Interstitial ordering on the simple cubic lattice, with a hard core, V₂, V₄ and V₅

The infinite simple cubic lattice consists of the integer points (x, y, z), with metric R² = x² + y² + z². Each site has an occupation n = 0 or 1, and H = Σ V nᵢnⱼ, counting each pair once, with couplings labelled by symmetry class. No two particles may form a pair of class 1. The particles model guest atoms in the large cages of a perovskite framework, ignoring any lower symmetry of the host.

class | R² | example | pairs per site
1 | 1 | (0,0,0) to (1,0,0) | 3
2 | 2 | (0,0,0) to (1,1,0) | 6
4 | 4 | (0,0,0) to (2,0,0) | 3
5 | 5 | (0,0,0) to (2,1,0) | 12

Bound the least energy per site E₀ at each filling θ from 0 to 1/3, for (V₂, V₄, V₅) = (10, 7, 2).

With spatial averages θ = ⟨n⟩ and P = ⟨nᵢnⱼ⟩, the energy per site is E = 6V₂P₂ + 3V₄P₄ + 12V₅P₅. An inequality that holds in every state of a small cluster can be averaged over all the cluster's symmetry images. That makes it a linear constraint on these moments in any configuration, periodic or not. Below, a, b, c, … are the values on a cluster's sites, in order, and brackets give the classes of their pairs. Coexisting domains of two structures attain the chord between their points (θ, E). Kanamori's method proves a chord to be E₀ by writing E minus the chord as a sum of nonnegative terms.

For (10, 7, 2), E = 60P₂ + 21P₄ + 24P₅. A search of periodic cells suggests these structures, with moments (θ, P₂, P₄, P₅):
I: the empty lattice; (0, 0, 0, 0); E = 0
II: particles only at (0,0,0), (1,1,3), with periods (2,2,0), (2,0,2), (0,2,2) (16-site cell); (1/8, 0, 0, 0); E = 0
III: particles only where 2x + 3y − z ≡ 0 mod 6 (6-site cell); (1/6, 0, 1/18, 1/72); E = 3/2
IV: particles only at (0,0,0), with periods (1,1,1), (1,−1,1), (−1,1,1) (4-site cell); (1/4, 0, 1/4, 0); E = 21/4
V: particles only where x + y − z ≡ 0 mod 3 (3-site cell); (1/3, 1/6, 0, 1/6); E = 14

Chord I–II is exact, as E = 60P₂ + 21P₄ + 24P₅ ≥ 0.
On the centred octahedron a (0,0,−1), b (0,−1,0), c (−1,0,0), d (0,0,0), e (1,0,0), f (0,1,0), g (0,0,1) [ad, bd, cd, de, df, dg excluded; ab, ac, ae, af, bc, be, bg, cf, cg, ef, eg, fg in class 2; ag, bf, ce in 4], the integer N = a+b+c+d+e+f+g has ⟨N⟩ = 7θ and ⟨N²⟩ = 7θ + 24P₂ + 6P₄, so (N−1)(N−2) ≥ 0 gives L₁ = 1 − 7θ + 12P₂ + 3P₄ ≥ 0.
On the 12-site cluster a (0,−1,0), b (1,−1,0), c (−1,0,0), d (0,0,0), e (1,0,0), f (2,0,0), g (−1,1,0), k (0,1,0), l (1,1,0), m (2,1,0), o (0,2,0), p (1,2,0), add these lines, whose means follow the arrows:
  −(a + b + c + f + g + m + o + p) − 2(d + e + k + l) → −16θ
  2(dl + ek) + ac + ae + bd + bf + ck + dg + em + fl + go + kp + lo + mp → 16P₂
  ak + bl + ce + df + do + ep + gl + km → 8P₄
  af + ag + al + bc + bk + bm + cl + co + dm + dp + eg + eo + fk + fp + gp + mo → 16P₅
Over 257 allowed states the least sum is −2, so L₂ = 1 − 8θ + 8P₂ + 4P₄ + 8P₅ ≥ 0.
On a (0,−1,−1), b (−1,0,−1), c (0,0,−1), d (1,0,−1), e (0,1,−1), f (0,−1,0), g (1,−1,0), k (−1,0,0), l (0,0,0), m (1,0,0), o (2,0,0), p (−1,1,0), r (0,1,0), s (1,1,0), t (0,2,0), u (0,−1,1), v (−1,0,1), w (0,0,1), β (1,0,1), γ (0,1,1), add:
  −(f + g + k + p) − 2(c + d + e + o + s + t + w + β + γ) − 3(m + r) − 4l → −32θ
  2(cf + ck + cm + cr + de + dl + ds + el + es + fw + go + kw + ls + lβ + lγ + mr + mw + pt + rw + sβ + sγ + βγ) + ad + ag + al + be + bl + bp + dg + do + ep + et + fm + gl + gu + gβ + kr + lp + lu + lv + os + oβ + pv + pγ + st + tγ + uβ + vγ → 70P₂
  2(ae + bd + cw + fr + gs + km + lo + lt + ps + uγ + vβ) + au + bv + dβ + eγ → 26P₄
  ar + bm + co + ct + dk + ef + fo + fγ + gr + kt + kβ + mp + mt + mv + or + ow + ru + tw − (fp + gk) → 16P₅
  dr + em + mγ + rβ − (ak + bf + fv + ku) → 0, in a further class 3, with R² = 3
  ao + bt + dp + dt + eg + eo + gγ + ou + oγ + pβ + tv + tβ − (ap + aβ + bg + bγ + du + ev + gv + pu) − 2(av + bu) → 0, in a further class 6, with R² = 6
Over 21,263 allowed states the least sum is −4, so L₃ = 2 − 16θ + 35P₂ + 13P₄ + 8P₅ ≥ 0.
On a cluster of 20 sites, optimized weights (not listed), checked on all 8,081 allowed states, give L₄ = 37 − 272θ + 882P₂ + 132P₄ + 72P₅ ≥ 0.
Chord II–III is not proved: E − (36θ − 4422/959) = (528/959)L₁ + (4233/1918)L₂ + (639/959)L₃ + (27/1918)L₄ ≥ 0 falls 213/1918 short, at moments (148/959, 2/2877, 23/959, 383/23016) for which no structure was found.
Chord III–IV is exact, as E − (45θ − 6) = 3L₁ + 3L₂ ≥ 0.
On a (0,0,0), b (1,0,0), c (2,0,0), d (0,1,0), e (1,1,0) [ab, ad, bc, be, de excluded; ae, bd, ce in 2; ac in 4; cd in 5], N = a+b+c+d+e has ⟨N⟩ = 5θ and ⟨N²⟩ = 5θ + 6P₂ + 2P₄ + 2P₅, so (N−1)(N−2) ≥ 0 gives L₅ = 1 − 5θ + 3P₂ + P₄ + P₅ ≥ 0.
On a (0,0,0), b (1,0,0), c (2,0,0), d (0,1,0), e (1,1,0), f (2,1,0), g (1,2,0) [ab, ad, bc, be, cf, de, ef, eg excluded; ae, bd, bf, ce, dg, fg in 2; ac, bg, df in 4; af, ag, cd, cg in 5], N = a+b+c+d+2e+f+g has ⟨N⟩ = 8θ and ⟨N²⟩ = 10θ + 16P₂ + 6P₄ + 8P₅, so (N−2)(N−3) ≥ 0 gives L₆ = 3 − 15θ + 8P₂ + 3P₄ + 4P₅ ≥ 0.
Chord IV–V is exact, as E − (105θ − 21) = 12L₅ + 3L₆ ≥ 0.

So at chemical potential μ the ground state has θ = 1/4 for 45 < μ < 105. This leaves out the structures next to an unproved chord. A linear program at fixed θ also bounds E₀, starting from the range that the one-site moment leaves each term alone (Fréchet's inequalities). The table gives its bound at the θ of II, III, IV and V as larger clusters are admitted, and the worst gap there, relative to |E| = 14 of V.

θ | 1/8 | 1/6 | 1/4 | 1/3 | gap
each term alone (Fréchet) | 0 | 0 | 0 | 0 | 100%
plus L on ≤ 5 sites | 0 | 0 | 5 | 40/3 | 11%
plus L on ≤ 7 sites | 0 | 5/6 | 21/4 | 14 | 4.8%
plus L on ≤ 12 sites | 0 | 3/2 | 21/4 | 14 | 0
plus L on ≤ 20 sites | 0 | 3/2 | 21/4 | 14 | 0

The searches whose results were kept took 1 s.